The order of the low levels of H₆⁴⁺ (triangle with its midpoints, R = 3 bohr)

Two electrons move in the continuum around fixed nuclei: H(1), H(2) and H(3) form an equilateral triangle of side 2R, and H(4), H(5) and H(6) are the midpoints of the sides opposite them, in that order, where R = 3. In atomic units Ĥ = h₁ + h₂ + 1/r₁₂, with h = −∇²/2 − 1/r_H(1) − 1/r_H(2) − 1/r_H(3) − 1/r_H(4) − 1/r_H(5) − 1/r_H(6). Energies omit the nuclear repulsion, 9·1/3 + 3·1/5.196 + 3·1/6 ≈ 4.077. The point group is D3h, with H(1) at (3.46, 0, 0) and H(4) at (−1.73, 0, 0) and the others placed by symmetry. Levels are numbered 1¹A₁′, 2¹A₁′, … in each sector. How much of their order can be proved?

Bounds are rounded outwards (lower ones down, upper ones up). Gaps come from the printed numbers.

The states of h below −1.03 are counted by the eigenvalues above 1 of its Birman–Schwinger kernel. Expanding that in 1224 Sturmians, with a bound on the rest, shows that eigenvalue number 15 is at most 0.993, so there are only 14: 4×a₁′ + 3×e′ + a₂″ + e″ + a₂′. Gaussian orbitals |i⟩ approximate those, and 2×e′ + 2×a₁′ + e″ + a₂′ more allow for correlation. Bounds on their residuals prove h ≥ Σ eᵢ|i⟩⟨i| − 1.03(1 − P), where P projects on all 23. These are the main ones used below, with their radius about the centre of charge, their mean inverse distance from each kind of centre (which shows where they sit) and their e:

orbital | √⟨r²⟩ | ⟨1/r_H(1)⟩ | ⟨1/r_H(4)⟩ | e
1a₁′ | 1.97 | 0.30 | 0.58 | −2.2066
1e′ | 2.46 | 0.32 | 0.55 | −1.9202
2e′ | 3.24 | 0.43 | 0.40 | −1.6306
2a₁′ | 3.47 | 0.47 | 0.33 | −1.5998
1a₂″ | 2.7 | 0.26 | 0.39 | −1.4676

Without repulsion a configuration has its bare energy, the sum of its e. A state with an electron outside P is only known to lie above −2.2066 − 1.03 = −3.2366, a ceiling on every bound from these orbitals. Bazley's projection restores part of the repulsion: by Cauchy–Schwarz, 1/r₁₂ is at least the operator that is (Q r₁₂ Q)⁻¹ on a set Q of configurations and 0 elsewhere, so that replacement lowers every level. Here Q holds all 529 products, and the true Ĥ in the same space gives upper bounds (13 s). Each gap is relative to the level's distance below the one-electron ion at −2.206.

level | leading configuration (uncertified) | its bare energy | lower | upper | gap
1¹A₁′ | (1a₁′)² 90% | −2.2066 − 2.2066 = −4.4132 | −3.993 | −3.980 | 0.73%
1³E′ | 1a₁′ 1e′ 96% | −2.2066 − 1.9202 = −4.1268 | −3.820 | −3.814 | 0.37%
1¹E′ | 1a₁′ 1e′ 81% | −2.2066 − 1.9202 = −4.1268 | −3.686 | −3.666 | 1.4%
2¹E′ | (1e′)² 50% | −1.9202 − 1.9202 = −3.8404 | −3.586 | −3.578 | 0.58%
2³E′ | 1a₁′ 2e′ 95% | −2.2066 − 1.6306 = −3.8372 | −3.540 | −3.528 | 0.91%
1³A₁′ | 1a₁′ 2a₁′ 94% | −2.2066 − 1.5998 = −3.8064 | −3.537 | −3.524 | 0.99%
1³A₂′ | (1e′)² 97% | −1.9202 − 1.9202 = −3.8404 | −3.523 | −3.514 | 0.69%
2¹A₁′ | 1a₁′ 2a₁′ 75% | −2.2066 − 1.5998 = −3.8064 | −3.508 | −3.488 | 1.6%
3¹A₁′ | (1e′)² 73% | −1.9202 − 1.9202 = −3.8404 | −3.429 | −3.402 | 2.3%
3¹E′ | (1e′)² 34% | −1.9202 − 1.9202 = −3.8404 | −3.402 | −3.378 | 2.0%
1³A₂″ | 1a₁′ 1a₂″ 97% | −2.2066 − 1.4676 = −3.6742 | −3.360 | −3.338 | 1.9%
1¹A₂″ | 1a₁′ 1a₂″ 94% | −2.2066 − 1.4676 = −3.6742 | −3.313 | −3.269 | 4.1%
2³A₂′ | 1e′ 2e′ 95% | −1.9202 − 1.6306 = −3.5508 | −3.310 | −3.302 | 0.73%
2³A₁′ | 1e′ 2e′ 92% | −1.9202 − 1.6306 = −3.5508 | −3.301 | −3.289 | 1.1%
3³E′ | 1e′ 2e′ 84% | −1.9202 − 1.6306 = −3.5508 | −3.267 | −3.254 | 1.2%

The same calculation puts every other level at −3.247 or above, so exactly 4·1 + 3·2 + 5·3 + 3·6 = 43 states lie lower, counting each level's spin and spatial degeneracy. The proved order is 1¹A₁′ < 1³E′ < 1¹E′ < 2¹E′ < {2³E′, 1³A₁′} < 1³A₂′ < 2¹A₁′ < {3¹A₁′, 3¹E′} < 1³A₂″ < {1¹A₂″, 2³A₂′, 2³A₁′} < 3³E′, with chains of overlapping enclosures in braces. Within braces, 2³A₂′ lies below 2³A₁′. Repulsion puts 2¹A₁′ below 3¹A₁′, although 1a₁′ 2a₁′ starts 0.0340 above (1e′)².

Separate Temple–Lehmann bounds with correlated Gaussians narrow 1¹A₁′ to [−3.9826157, −3.9825168], 1³E′ to [−3.815197, −3.814633], 1¹E′ to [−3.67427, −3.67043], 2¹A₁′ to [−3.49451, −3.49370] and 3¹A₁′ to [−3.4115, −3.4101]. That sharpens the order to 1¹A₁′ < 1³E′ < 1¹E′ < 2¹E′ < {2³E′, 1³A₁′} < 1³A₂′ < 2¹A₁′ < 3¹A₁′ < 3¹E′ < 1³A₂″ < {1¹A₂″, 2³A₂′, 2³A₁′} < 3³E′. Within braces, 2³A₂′ lies below 2³A₁′.

Where one configuration makes up at least half of both a triplet and a singlet of the same symmetry, the best of these enclosures test Hund's rule. The means are those of the pure configuration in each spin:

configuration | levels | ⟨r₁₂⟩ | ⟨1/r₁₂⟩ | singlet − triplet | lower level
1a₁′ 1e′ | 1³E′, 1¹E′ | 3.44, 2.36 | 0.328, 0.566 | [0.140363, 0.144767] | triplet
1a₁′ 2a₁′ | 1³A₁′, 2¹A₁′ | 3.79, 3.66 | 0.298, 0.367 | [0.02949, 0.04330] | triplet
1a₁′ 1a₂″ | 1³A₂″, 1¹A₂″ | 3.30, 2.88 | 0.348, 0.440 | [0.025, 0.091] | triplet